The Hartree–Fock weight in 2-furoic acid, from energy moments

2-Furoic acid, C₅H₄O₃, has the SMILES OC(=O)c1ccco1, whose order numbers its heavy atoms. It is held planar, with these (y, z) in Å: O1 (1.00, 2.32), C2 (−0.24, 1.76), O3 (−1.26, 2.41), C4 (−0.16, 0.30), C5 (0.90, −0.58), C6 (0.33, −1.88), C7 (−1.03, −1.70), O8 (−1.34, −0.39), H on O1 (0.86, 3.28). The other hydrogens lie on the outer bisectors, with C–H = 1.09 Å. Ĥ is the Coulomb Hamiltonian of 10 π electrons (48 more are frozen) in 8 orbitals: π₁² π₂² π₃² π₄² π₅² of Hartree–Fock (RHF) in cc-pVDZ, and the 3 virtual π combinations closest to the STO-3G space. Its rounded integrals define a finite-basis problem, not the continuum one. Energies are in mEh, with totals counted from E(RHF) = −416.276 Eh. The Fock levels are π₁ −664 (44% on O8), π₂ −617 (43% on O1), π₃ −483 (49% on O3), π₄ −414, π₅ −336 (36% on C4), π₆ 165, π₇ 296 (34% on C6) and π₈ 378 (27% on C4). Percentages are uncertified weights of orbitals on atoms and, below, of vectors in excitations i → a of the RHF determinant (only the largest are listed).

ψ is the lowest of 1176 ¹A′ states (in Cs), with energy E₀. Bound w = |⟨Φ|ψ⟩|², for the RHF determinant Φ, from its Lanczos coefficients a_k (diagonal) and b_k, which encode its energy moments, and a sharp floor under the second level. Bounds are rounded outwards. Widths are taken from the printed bounds; other table entries, intermediate steps and diagnostics use unrounded values.

As exceptions, (V/D)², the share of the variance and the share of the slack come from the printed numbers.

The second ¹A′ level (28% π₅ → π₆), rounded down, is β = 223. A verified Cholesky factorization of Ĥ − β plus a rank-one term proves that only ψ lies below it (this step needs the whole matrix, and is not timed below). So w is Φ's whole weight below 223. These are the heaviest excitations in ψ, each with the norm V and mean energy D of its part of ĤΦ, and the first-order weight (V/D)² (all uncertified):
excitation | coupling V | energy D | (V/D)² | weight in ψ
π₅² → π₆² | 56 | 613 | 0.0083 | 0.0091
π₄ π₅ → π₆ π₈ | 49 | 972 | 0.0025 | 0.0060
π₄ π₅ → π₆ π₇ | 54 | 820 | 0.0043 | 0.0049
π₅² → π₇² | 58 | 831 | 0.0049 | 0.0044
π₅² → π₆ π₇ | 29 | 754 | 0.0015 | 0.0042

Their V² make up 20% of the variance, b₁² = 249.50². With a₁ = 0, Cantelli's inequality gives w ≥ 223²/(223² + 249.50²) ≈ 0.444. Next, a₂ = 962.52, so the Ritz values are 481.26 ∓ √(481.26² + 249.50²) = −60.83 and 1023.35. As E₀ is below the first, averaging (Ĥ − 1023.35)² in Φ gives w ≤ (249.50² + 1023.35²)/1084.18² ≈ 0.944 (Gauss). For the other side, the pivots of the Lanczos matrix minus β start from d₁ = −223, with d₂ = 962.52 − 223 + 249.50²/223 = 1018.7. Closing the chain with a* = β + b₂²/d₂ = 223 + 432.75²/1018.7 = 406.8 makes β an eigenvalue, with the levels −91.7, 223 and 1238.1 (Gauss–Radau) and the lowest eigenvector (1, −0.3677, 0.3191). No spectrum with these moments has less weight below β (Chebyshev–Markov–Stieltjes), so w ≥ 1/(1 + 0.3677² + 0.3191²) ≈ 0.808.

Repeating this for 9 steps (6 ms to find a_k and b_k), the lowest levels also enclose E₀ (Lehmann, Ritz). The last column uses the uncertified w = 0.91295:
k | a_k | b_k | d_k | a* | E₀ ≥ | E₀ ≤ | w ≥ | w ≤ | width/(1 − w)
1 | 0 | 249 | −223 | −56 | −279.2 | 0 | 0.444 | 1 | 6.4
2 | 963 | 433 | 1019 | 407 | −91.8 | −60.8 | 0.808 | 0.944 | 1.6
3 | 1514 | 736 | 1107 | 713 | −75.1 | −68.2 | 0.885 | 0.926 | 0.47
4 | 1813 | 867 | 1100 | 906 | −72.1 | −70.0 | 0.903 | 0.919 | 0.18
5 | 2164 | 1041 | 1259 | 1084 | −71.26 | −70.62 | 0.9098 | 0.9153 | 0.063
6 | 2383 | 1009 | 1299 | 1006 | −71.01 | −70.80 | 0.9120 | 0.9141 | 0.024
7 | 1971 | 1024 | 965 | 1309 | −70.947 | −70.875 | 0.91260 | 0.91344 | 0.0096
8 | 2321 | 1048 | 1012 | 1308 | −70.930 | −70.903 | 0.91280 | 0.91315 | 0.0040
9 | 2385 | 1073 | 1077 | 1292 | −70.9229 | −70.9138 | 0.91288 | 0.91302 | 0.0016

At k = 3, 68% of the slack is in the lower bound, whose spectrum puts 0.062 at 223. The true second level has 0.0012, and the heaviest excited levels have 0.0047 at 265 (59% π₅ → π₆), 0.012 at 508 (22% π₁ → π₆) and 0.0046 at 678 (12% π₄ π₅ → π₇²), uncertified. Lowering β to 76 or −12 would leave w ≥ 0.803 or 0.488. Knowing E₀ = −70.92 would give Eckart's w ≥ 223/293.92 ≈ 0.758, and Gordon's w ≤ 1/(1 + (70.92/249.50)²) ≈ 0.926, and then [0.895, 0.917] at k = 2, [0.9089, 0.9141] at k = 3 and [0.9118, 0.9134] at k = 4.

Varying C2–O3 (moving its two sides rigidly), with new orbitals each time:
C2–O3 | b₁ | a₂ | b₂ | β | w ≥ (Cantelli) | w at k = 2 | w later | heaviest excitation
1.10 Å | 252 | 1006 | 444 | 232 | 0.459 | [0.818, 0.948] | [0.9159, 0.9205] at k = 5 | 1.2% π₅² → π₆²
1.21 Å | 249 | 963 | 433 | 223 | 0.444 | [0.808, 0.944] | [0.9120, 0.9141] at k = 6 | 0.91% π₅² → π₆²
1.30 Å | 247 | 942 | 431 | 214 | 0.429 | [0.799, 0.943] | [0.9072, 0.9101] at k = 6 | 0.77% π₅² → π₆²
1.50 Å | 235 | 944 | 427 | 180 | 0.369 | [0.780, 0.948] | [0.9073, 0.9123] at k = 6 | 0.61% π₅² → π₆²

So w falls at each step up to 1.30 Å.